Building the Kantorovich potential of five electrons on 10 sites of a honeycomb lattice

A finite lattice model has five electrons, at most two per site. Along two unit vectors at 60°, the sites are A (3,0), B (1,1), C (2,1), D (0,2), E (2,2), F (3,2), G (0,3), H (1,3), J (3,3), K (1,4):

      A
   B C
  D   E F
   G H   J
      K

The Coulomb pair energy 60/r is rounded to w = 60, 35, 30, 23, 20, 17, 17 at squared distances r² = 1, 3, 4, 7, 9, 12, 13. A pair on one site has w = 180. The mean occupations are ρ = A 0.2, B 0.8, C 0.8, D 0.8, E 0.4, F 0.4, G 0.2, H 0.2, J 0.8, K 0.4. A plan is a mixture of configurations (lists of occupied sites) with these means, and V is the least mean repulsion of any plan. No quantum state with these occupations has less.

The pair energies are
    A   B   C   D   E   F   G   H   J   K
A 180  35  60  23  35  30  20  23  20  17
B     180  60  60  35  23  35  30  17  20
C         180  35  60  35  30  35  23  23
D             180  30  20  60  35  17  23
E                 180  60  35  60  35  35
F                     180  23  35  60  30
G                         180  60  20  35
H                             180  30  60
J                                 180  35
K                                     180

Given any potential u on the sites, call a configuration's repulsion minus its sum of u its net energy. If c is the lowest of the 1452 net energies, averaging gives V ≥ c + Σ u_i ρ_i. Start from u = 0. The lowest configuration is ABGJK, so V ≥ c = 35 + 20 + 20 + 17 + 35 + 17 + 20 + 20 + 35 + 35 = 254.

If every lowest configuration has at most k electrons in a set S, but ρ(S) > k, raising u on S by δ gains δ(ρ(S) − k), until a fuller configuration ties. Each step scans many sets for an S with a large gain. It lists the configurations that are lowest, then one that ties with them soonest and its present net energy.
1. S = BCDEFGHJ has ρ = 4.4 but gets 3 from ABGJK. ABFGJ has 4 there, at 283, so δ = 29. Now u = (0, 29, 29, 29, 29, 29, 29, 29, 29, 0), c = 167, V ≥ 294.6.
2. S = BCDEK has ρ = 3.2 but gets at most 2 from ABFGJ, ABGJK. BDEJK has 4 there, at 307 − 29 − 29 − 29 − 29 = 191, so δ = 24/2 = 12. Now u = (0, 41, 41, 41, 41, 29, 29, 29, 29, 12), c = 143, V ≥ 309.
3. S = BCEFH has ρ = 2.6 but gets at most 2 from ABGJK, BDEJK. CDFHJ has 3 there, at 325 − 41 − 41 − 29 − 29 − 29 = 156, so δ = 13. Now u = (0, 54, 54, 41, 54, 42, 29, 42, 29, 12), c = 117, V ≥ 316.8.
4. S = ABCDEF has ρ = 3.4 but gets 3 from BDEJK, CDFHJ. BCDFK has 4 there, at 329 − 54 − 54 − 41 − 42 − 12 = 126, so δ = 9. Now u = (9, 63, 63, 50, 63, 51, 29, 42, 29, 12), c = 90, V ≥ 320.4.
5. S = CE has ρ = 1.2 but gets 1 from BCDFK, BDEJK, CDFHJ. CDEJK has 2 there, at 316 − 63 − 50 − 63 − 29 − 12 = 99, so δ = 9. Now u = (9, 63, 72, 50, 72, 51, 29, 42, 29, 12), c = 81, V ≥ 322.2.
6. S = ABCDJ has ρ = 3.4 but gets 3 from BCDFK, BDEJK, CDEJK, CDFHJ. ABDEJ has 4 there, at 307 − 9 − 63 − 50 − 72 − 29 = 84, so δ = 3. Now u = (12, 66, 75, 53, 72, 51, 29, 42, 32, 12), c = 72, V ≥ 323.4.
7. S = BCJ has ρ = 2.4 but gets 2 from ABDEJ, BCDFK, BDEJK, CDEJK, CDFHJ. BCDFJ has 3 there, at 350 − 66 − 75 − 53 − 51 − 32 = 73, so δ = 1. Now u = (12, 67, 76, 53, 72, 51, 29, 42, 33, 12), c = 70, V ≥ 323.8.
8. S = BCEH has ρ = 2.2 but gets 2 from ABDEJ, BCDFJ, BCDFK, BCFGJ, BDEJK, CDEJK, CDFHJ. BCDEJ has 3 there, at 372 − 67 − 76 − 53 − 72 − 33 = 71, so δ = 1. Now u = (12, 68, 77, 53, 73, 51, 29, 43, 33, 12), c = 68, V ≥ 324.

The lowest configurations can now be mixed into ρ, and such a plan attains the bound:
probability | configuration | repulsion | sum of u
0.2 | ABDEJ | 35 + 23 + 35 + 20 + 60 + 35 + 17 + 30 + 17 + 35 = 307 | 239
0.2 | BCDFK | 60 + 60 + 23 + 20 + 35 + 35 + 23 + 20 + 23 + 30 = 329 | 261
0.2 | BCDHJ | 60 + 60 + 30 + 17 + 35 + 35 + 23 + 35 + 17 + 30 = 342 | 274
0.2 | BCFGJ | 60 + 23 + 35 + 17 + 35 + 30 + 23 + 23 + 60 + 20 = 326 | 258
0.2 | CDEJK | 35 + 60 + 23 + 23 + 30 + 17 + 23 + 35 + 35 + 35 = 316 | 248
Hence V = 0.2·307 + 0.2·329 + 0.2·342 + 0.2·326 + 0.2·316 = 324, which is 340.36 below the mean field, ½Σ_ij w_ij ρ_i ρ_j = 664.36. Relative to that 340.36, the gap was 21% initially, 4.4% after step 2, 1.1% after step 4, 0.18% after step 6 and 0.059% after step 7.

An error in the potential leaves the bound valid, at this price:
change | a lowest configuration | change in c | change in Σ u_i ρ_i | loss
u_B + 5 | ABDEJ | −5 | 4 | 1
u_B − 5 | CDEJK | 0 | −4 | 4
u_D + 5 | ABDEJ | −5 | 4 | 1
u_D − 5 | BCFGJ | 0 | −4 | 4
u_E + 5 | ABDEJ | −5 | 2 | 3
u_E − 5 | BCDFJ | 0 | −2 | 2
u_K + 5 | BCDFK | −5 | 2 | 3
u_K − 5 | ABDEJ | 0 | −2 | 2